7 repelling beads joined by 10 springs

Classical beads a to g move in three dimensions. Each of the springs ab, af, ag, bc, bg, cd, ce, de, ef, fg has the energy r²/2, and each of the 21 pairs of beads adds −ln r, r being their distance. Springs can cross. Enclose the lowest energy E₀.

Bounds are rounded outwards (lower ones down, upper ones up), the best c down, and energies in other dimensions up. Gaps come from the printed bounds.

For any w > 0, −ln r ≥ m(w) − wr²/2 with m = (1 + ln w)/2, and equality at w = 1/r². Giving each pair a weight w leaves Σ m(w) plus a quadratic form in the positions, with the matrix Ω = L − L(w), where L is the springs' graph Laplacian and L(w) that of the weights. So Ω ⪰ 0 proves E₀ ≥ Σ m(w).

Equal weights. The degrees are 3, 3, 3, 2, 3, 3, 3, and det(λ − L) = λ(λ − 4)(λ² − 7λ + 11)(λ³ − 9λ² + 23λ − 14). Its lowest nonzero root, 0.8851, must cover the eigenvalue 7w of L(w), so w = 0.1264 (rounded down) and E₀ ≥ −11.22.

Paths. There are 10, 9, 2 pairs at graph distances D = 1, 2, 3. Try w = c/D². By Cauchy–Schwarz a pair's r² is at most D times the sum of r² along a shortest path, so it loads each spring there by c/D, shared equally among such paths. The loads, divided by c, are
bc ef: 1 + 4/2 + 1/3 = 3.3333
ce: 1 + 2/2 = 2
ab af bg fg: 1 + (3/2)/2 + (1/2)/3 = 1.9167
cd de: 1 + 1/2 + 1/3 = 1.8333
ag: 1
Loads up to 1 keep Ω ⪰ 0, so c ≈ 0.3000. The unrounded c gives m ≈ −0.1020, −0.7951, −1.2006 and E₀ ≥ −10.58. Testing Ω directly allows c = 0.4126, for −7.24.

Free weights. E is convex in the Gram matrix of the beads, so its minimum in 6 dimensions is easy to find, and its unrounded distances give the best w, here rounded down.
pairs | D | r | w | m
ab af bg fg | 1 | 1.346 | 0.551 | 0.2020
ag | 1 | 0.873 | 1.31 | 0.6350
bc ef | 1 | 2.011 | 0.247 | −0.1992
cd de | 1 | 1.336 | 0.56 | 0.2101
ce | 1 | 1.155 | 0.75 | 0.3562
ac ae cg eg | 2 | 3.056 | 0.107 | −0.6175
bd df | 2 | 3.304 | 0.0915 | −0.6957
be cf | 2 | 2.437 | 0.168 | −0.3919
bf | 2 | 1.642 | 0.37 | 0.0029
ad dg | 3 | 4.197 | 0.0567 | −0.9350
Ω has the diagonal 0.317, 1.022, 1.061, 0.584, 1.061, 1.022, 0.317, and exact elimination finds only the positive pivots 0.317, 0.386, 0.09, 0.08, 0.004, 0.004. So E₀ ≥ −4.692. Weights of 14 digits (<0.01 s) give −4.678887, and with the best of 150 descents in 3D,
−4.678887 ≤ E₀ ≤ −4.678886.

Relative to the spring energy, which the virial theorem fixes at 10.5, the gap is 62% with equal weights, 56% with paths, 24% with the best c and under 0.0001% with free weights. The relaxed optimum spans 3 dimensions (numerically), with Σx² = 16.2, 2.02, 0.381 along its principal axes. The best energies found in 1D (−2.7709) and in 2D (−4.5420) obey the same bound.